A Delsarte–Yudin test of 4 mutually unbiased bases in dimension 11 as a ground state of −ln r on ℂP¹⁰

N = 44 pure states of a system with 11 levels act as classical particles. Unit vectors x and y have the distance r = √(1 − |⟨x,y⟩|²). The energy E sums −ln r over all 946 pairs, and E₀ is its minimum. The candidate is 4 of the 12 mutually unbiased bases that are known to exist here.

Bounds are rounded outwards (lower ones down, upper ones up). Unlike other decimals, differences from a bound (also as percentages) use its printed value.

A vector is orthogonal to the 10 others of its basis, and has squared overlap 1/11 with the 33 in other bases.

With t = |⟨x,y⟩|², a pair has f(t) = −½ ln(1 − t). The zonal polynomials of ℂP¹⁰ are P₁ = (11t − 1)/10, P₂ = (78t² − 24t + 1)/55, P₃ = (455t³ − 273t² + 39t − 1)/220, … Decimals are calculated from unrounded values, and then rounded.
t | partners n | f | P₁ | P₂ | P₃
0 | 10 | 0 | −1/10 | 1/55 | −1/220
1/11 | 33 | 0.0476551 | 0 | −13/1331 | 42/14641
So E/N = ½ Σ n f = 0.786309. The candidate's structure factors S_k = 1 + Σ n P_k are S₁ = 0, S₂ = 104/121, S₃ = 2793/2662, so it's a 1-design. Any configuration's S_k are sums of squares, and for h = Σ c_k P_k,
2E/N = 44c₀ − h(1) + Σ n (f − h) + Σ_(k≥1) c_k S_k.
A bound needs h ≤ f and c₁, c₂, … ≥ 0.

Interpolating f at its own 0, 1/11, 1/11 gives Newton coefficients 0, 0.524206, 0.283734, and h = 0.0496092 + 0.532468 P₁ + 0.200069 P₂. It proves E₀/N ≥ 0.70032, and misses the candidate by (c₂S₂)/2 ≈ 0.0860.

With S₁ = 0 the 43 partners have the mean t = 3/43, so Jensen's inequality suggests a tangent there. At t = 3/43, f = 0.0361603 and f′ = 0.5375, so the tangent is h = 0.047524 + 0.488636 P₁. The slack f − h = (t − 3/43)² f⁽²⁾(ξ)/2 is nonnegative, like every derivative of f. Hence E₀/N ≥ (44c₀ − h(1))/2 ≈ (44 × 0.047524 − 0.53616)/2, and
0.77744 ≤ E₀/N ≤ 0.78631.

These bounds differ by 0.00887, which is 3.1% of the 0.289 saved over random positions. Of the slack, 75.6% comes from t = 0 and 24.4% from t = 1/11. The candidate is not a ground state: numerical descent reaches a verified E/N ≤ 0.77775, which is below the candidate's E/N by 0.00856, or 97% of the gap. So 0.77744 ≤ E₀/N ≤ 0.77775.